Casimir inequalities for a spin-½ Heisenberg strip with three sites and three squares per cell

Each cell n ∈ ℤ has spins aₙ, bₙ and cₙ of length ½ (ħ = 1), and

H = Σₙ [aₙ·bₙ + aₙ·cₙ + 2 bₙ·bₙ₊₁ + bₙ·cₙ₊₁ + cₙ·bₙ₊₁].

Bound the ground-state energy per cell, e, in exact rationals by adding angular momenta.

Bounds and percentage ranges are rounded outwards (lower ends down, upper ends up). The gap and percentages come from the printed bounds.

Averaged over n, let x = ⟨aₙ·bₙ⟩, y = ⟨aₙ·cₙ⟩, z = ⟨bₙ·bₙ₊₁⟩ and u = ⟨bₙ·cₙ₊₁ + cₙ·bₙ₊₁⟩/2, so that e = x + y + 2z + 2u. A block here is two groups of spins, with one coupling inside each and one between them. The pairs in a group of total length A add up to [A(A + 1) − Σs(s + 1)]/2, and groups of lengths A ≥ B have a scalar product in [−B(A + 1), AB]. A block's lowest level, averaged over its images under the lattice's symmetries, is a linear inequality on the means, and a linear program combines these.

Single bonds give x ≥ −3/4, y ≥ −3/4, z ≥ −3/4 and u ≥ −3/4, so e ≥ −3/4 − 3/4 − 3/2 − 3/2 = −9/2 = −4.5.

Blocks of three spins:
- a₁·(b₁ + c₁) ≥ −½×(1 + 1), so x + y ≥ −1 (the last optimum had −3/2).
- b₂·(b₁ + b₃) ≥ −½×(1 + 1), so z ≥ −1/2 (was −3/4).
- c₂·(b₁ + b₃) ≥ −½×(1 + 1), so u ≥ −1/2 (was −3/4).
Then e = (x + y) + 2z + 2u ≥ −1 − 1 − 1 = −3. An optimal point is x = −1/2, y = −1/2, z = −1/2, u = −1/2.

Blocks of four spins:
- b₂·(b₁ + a₂ + b₃) ≥ −½×(3/2 + 1), so x + 2z ≥ −5/4 (was −3/2).
- c₂·(b₁ + a₂ + b₃) ≥ −½×(3/2 + 1), so y + 2u ≥ −5/4 (was −3/2).
Then e = (x + 2z) + (y + 2u) ≥ −5/4 − 5/4 = −5/2 = −2.5. An optimal point is x = −1/2, y = −1/2, z = −3/8, u = −3/8. Such blocks of five or six gain nothing in x, y, z and u alone.

All two-group blocks of up to six among nine consecutive spins (ordered a₁, b₁, c₁, a₂, …), with 18 unknowns, stay at −5/2.

From above, take products of blocks in which two groups at full length are coupled to their least total spin. The projection theorem gives the moments, and a bond between blocks has their product. Periods of 1, 2 and 3 cells were searched.
- Single spins, repeated every two cells: point a₁, b₂, c₂ up and b₁, c₁, a₂ down. Then x = −1/4, y = −1/4, z = −1/4 and u = −1/4, so e ≤ −3/2 = −1.5.
- Pairs: nothing lower was found.
- Up to five spins, repeated every two cells: couple a₁ with c₁ to a singlet, so that ⟨a₁·c₁⟩ = −3/4; couple b₁ + a₂ (spin 1) with b₂ + c₂ (spin 1) to a singlet, so that, for example, ⟨b₁·b₂⟩ = −1/2. Then x = (0 − 1/2)/2 = −1/4, y = (−3/4 − 1/2)/2 = −5/8, z = (−1/2 + 0)/2 = −1/4 and u = (3×0 − 1/2)/4 = −1/8, so e ≤ −13/8 = −1.625.

Numerically, weighted clusters of 13 spins certify e ≥ −2.183 (1 s for the best cluster tried), and a matrix-product state of bond dimension 32 certifies e ≤ −2.109 (1 s). The gap between the rational bounds −5/2 and −13/8 is 0.875, about 41% of |e| ≈ 2.109. By the numerical bounds, the rational lower bound's own error is 36 to 45% of that gap.

The matrix-product state has x = −0.3090, y = −0.5556, z = −0.3551 and u = −0.2675 (uncertified). Its excess over −5/2 is the sum of each inequality's slack times its multiplier:

inequality | slack | multiplier | product
x + 2z ≥ −5/4 | 0.2308 | 1 | 0.2308
y + 2u ≥ −5/4 | 0.1594 | 1 | 0.1594

These products, from the rounded means, add up to 0.3902.

With coupling J on the x, y and u bonds, e = Jx + Jy + 2z + 2Ju. Other blocks then matter too:
- b₂·(b₁ + c₁ + a₂ + b₃) ≥ −½×(2 + 1), so x + 2z + u ≥ −3/2.
- b₂·(b₁ + c₁ + a₂ + b₃ + c₃) ≥ −½×(5/2 + 1), so x + 2z + 2u ≥ −7/4.
- b₂·(c₁ + a₂ + c₃) ≥ −½×(3/2 + 1), so x + 2u ≥ −5/4.

J | optimal x, y, z, u | e ≥
0 to 2 | −1/4, −3/4, −1/2, −1/4 | −1 − (3/2)J
2 to 8 | −1/2, −1/2, −1/4, −3/8 | −1/2 − (7/4)J